Order of two Bloch levels at Z in a tetragonal lattice with space group P4₂/mcm

A particle in the infinite continuum has H = −∇² + V, with

V = −0.6 C₁ − C₂ + 0.5 C₃
C₁ = cos x cos y
C₂ = sin x sin y cos z
C₃ = cos 2x cos y + cos x cos 2y

The coordinates are the phases bᵢ·r of the cell's reciprocal basis, so ∇² = ∂x² + ∂y² + 1.5∂z², with energies in units of ħ²b₁²/2m. Reciprocal vectors G = (h, j, l) have integer entries, and |G|² = h² + j² + 1.5l².

At Bloch vector k = (0, 0, 1/2), sector A is odd under (x, y, z) → (−y, −x, z), (−x, −y, −z) and (y, x, z). Sector B is even under (−y, −x, z), and odd under (x, y, −z) and (y, x, z). Bound their lowest levels, E_A and E_B, and Δ = E_B − E_A.

Bounds are rounded outwards (lower ones down, upper ones up), and each term in a sum's upper bound is rounded up. Percentages and bounds on Δ come from the printed numbers.

Term by term V ≥ −(0.6×1 + 1×1 + 0.5×2) = −2.6, and subdividing the cell proves V ≥ v = −1.61.

Sector A has symmetrized waves of kinetic energy 1.375, 4.375, 4.375, …, of which eight are needed.

function | kinetic energy t | mean square
f₁ = cos x sin(z/2) − cos y sin(z/2) | 1.375 | 1/2
f₂ = cos 2x sin(z/2) − cos 2y sin(z/2) | 4.375 | 1/2
f₃ = cos(2x + y) sin(z/2) − cos(x + 2y) sin(z/2) | 5.375 | 1/2
f₄ = cos(2x − y) sin(z/2) − cos(x − 2y) sin(z/2) | 5.375 | 1/2
f₅ = cos(2x + y) sin(3z/2) − cos(x + 2y) sin(3z/2) | 8.375 | 1/2
f₆ = cos(2x − y) sin(3z/2) − cos(x − 2y) sin(3z/2) | 8.375 | 1/2
f₇ = cos(3x + y) sin(z/2) − cos(x + 3y) sin(z/2) | 10.375 | 1/2
f₈ = cos(3x − y) sin(z/2) − cos(x − 3y) sin(z/2) | 10.375 | 1/2

C₁f₁ = −(1/2) f₁ + (1/4) f₃ + (1/4) f₄
C₂f₁ = (1/8) f₃ − (1/8) f₄ − (1/8) f₅ + (1/8) f₆
C₃f₁ = −(1/2) f₂ + (1/4) f₇ + (1/4) f₈
Vf₁ = 0.3 f₁ − 0.25 f₂ − 0.275 f₃ − 0.025 f₄ + 0.125 f₅ − 0.125 f₆ + 0.125 f₇ + 0.125 f₈

So f₁ has energy θ = 1.375 + 0.3 = 1.675, and squared couplings (after normalization) w₂ = 0.25² = 0.0625, w₃ = 0.275² = 0.075625, w₄ = 0.025² = 0.000625, w₅ = 0.125² = 0.015625, w₆ = 0.125² = 0.015625, w₇ = 0.125² = 0.015625 and w₈ = 0.125² = 0.015625. Orthogonal to f₁, H ≥ t + v ≥ 4.375 − 1.61 = 2.765. By the Schur complement, any E below 2.765 with Σ w/(t + v − E) ≤ θ − E is a lower bound. At E = 1.576 the sum is 0.0625/1.189 + 0.07625/2.189 + 0.03125/5.189 + 0.03125/7.189 ≤ 0.0526 + 0.0349 + 0.0061 + 0.0044 = 0.0980, and θ − E = 0.099, so E_A ≥ 1.576. Temple's inequality, with variance Σw = 0.20125 and the second level at least 2.765, gives 1.675 − 0.20125/1.09 ≥ 1.490. V averages 0 in f₂, so f₁ + u f₂ has energy (1.675 − 0.5 u + 4.375 u²)/(1 + u²), and u = 0.092 gives E_A ≤ 1.653.

Sector B starts at t = 1.375, 2.375, 4.375, …, of which ten are needed.

function | t | mean square
g₁ = sin x sin(z/2) − sin y sin(z/2) | 1.375 | 1/2
g₂ = sin(x − y) sin(z/2) | 2.375 | 1/4
g₃ = sin x sin(3z/2) − sin y sin(3z/2) | 4.375 | 1/2
g₄ = sin(2x + y) sin(z/2) − sin(x + 2y) sin(z/2) | 5.375 | 1/2
g₅ = sin(2x − y) sin(z/2) + sin(x − 2y) sin(z/2) | 5.375 | 1/2
g₆ = sin(2x + y) sin(3z/2) − sin(x + 2y) sin(3z/2) | 8.375 | 1/2
g₇ = sin(2x − y) sin(3z/2) + sin(x − 2y) sin(3z/2) | 8.375 | 1/2
g₈ = sin(2x − 2y) sin(z/2) | 8.375 | 1/4
g₉ = sin(3x + y) sin(z/2) − sin(x + 3y) sin(z/2) | 10.375 | 1/2
g₁₀ = sin(3x − y) sin(z/2) + sin(x − 3y) sin(z/2) | 10.375 | 1/2

C₁g₁ = (1/4) g₄ + (1/4) g₅
C₂g₁ = (1/4) g₁ − (1/4) g₃ + (1/8) g₄ − (1/8) g₅ − (1/8) g₆ + (1/8) g₇
C₃g₁ = −(1/2) g₂ + (1/2) g₈ + (1/4) g₉ + (1/4) g₁₀
Vg₁ = −0.25 g₁ − 0.25 g₂ + 0.25 g₃ − 0.275 g₄ − 0.025 g₅ + 0.125 g₆ − 0.125 g₇ + 0.25 g₈ + 0.125 g₉ + 0.125 g₁₀

Here θ = 1.375 − 0.25 = 1.125, and w₂ = 0.25²/2 = 0.03125, w₃ = 0.25² = 0.0625, w₄ = 0.275² = 0.075625, w₅ = 0.025² = 0.000625, w₆ = 0.125² = 0.015625, w₇ = 0.125² = 0.015625, w₈ = 0.25²/2 = 0.03125, w₉ = 0.125² = 0.015625 and w₁₀ = 0.125² = 0.015625. E must stay below 2.375 − 1.61 = 0.765. At E = 0.68 the sum is 0.03125/0.085 + 0.0625/2.085 + 0.07625/3.085 + 0.0625/6.085 + 0.03125/8.085 ≤ 0.368 + 0.030 + 0.025 + 0.011 + 0.004 = 0.438, and θ − E = 0.445, so E_B ≥ 0.68. Temple fails, as 0.765 ≤ θ. V averages 0 in g₂, so g₁ + u g₂ has energy (1.125 − 0.25 u + 1.1875 u²)/(1 + 0.5 u²), and u = 0.2 gives E_B ≤ 1.11.

So far −0.973 ≤ Δ ≤ −0.466, which already puts B lower. Now let P project on a sector's n functions of least kinetic energy, listed above or not. Ritz's upper bound ignores the rest. Schur's lower bound keeps the couplings to them, but lowers V to −1.61 among them. Aronszajn's lowers W = V + 1.61 ≥ 0 to WP(PWP)⁻¹PW, and also bounds the second level, which Temple's inequality needs.

sector | n | Ritz (upper) | Schur | Aronszajn | Temple | (upper − best lower)/splitting | time
A | 1 | 1.675 | 1.577 | 1.581 | 1.490 | 17% | 5 ms
A | 3 | 1.653 | 1.604 | 1.605 | 1.585 | 8.4% | 4 ms
A | 8 | 1.6253 | 1.6215 | 1.6216 | 1.6154 | 0.65% | 4 ms
A | 18 | 1.622291 | 1.622230 | 1.622231 | 1.621974 | 0.011% | 6 ms
A | 41 | 1.62223759 | 1.62223665 | 1.62223666 | 1.62222967 | 0.00016% | 10 ms
B | 1 | 1.13 | 0.68 | 0.70 | −71.21 | 76% | 5 ms
B | 4 | 1.081 | 1.041 | 1.042 | 0.947 | 6.9% | 6 ms
B | 11 | 1.0568 | 1.0522 | 1.0523 | 1.0281 | 0.79% | 6 ms
B | 25 | 1.053042 | 1.053006 | 1.053007 | 1.052601 | 0.0061% | 7 ms
B | 59 | 1.05301035 | 1.05301002 | 1.05301002 | 1.05300337 | 5.8×10⁻⁵% | 15 ms

Hence −0.56922757 ≤ Δ ≤ −0.56922631, and B is lower. Among all the levels at this k (uncertified), E_A is shared by bands 9 and 10 and E_B is shared by bands 5 and 6.

First-order perturbation theory gives Δ = −0.55. Second order gives 1.675 − 0.0625/3 − 0.07625/4 − 0.03125/7 − 0.03125/9 ≈ 1.6272 for A, which is provably too high, by about 0.87% of |Δ|. For B it gives 1.125 − 0.03125/1 − 0.0625/3 − 0.07625/4 − 0.0625/7 − 0.03125/9 ≈ 1.0415, which is provably too low, by about 2.0% of |Δ|.

Against E_B ≈ 1.053010, at n = 11 the Ritz value, 1.056793, is 0.003783 too high and the Schur bound, 1.052250, is 0.000760 too low. The omitted part of the state has mean kinetic energy 10 and mean potential −0.1 (uncertified), where the bound assumes −1.61. Giving every omitted function the least of their kinetic energies, 9.375, makes the Schur bound 1.051480, which multiplies its error by 2.0. Using the floor −2.6 instead makes the Schur bound 1.051587, which multiplies its error by 1.9.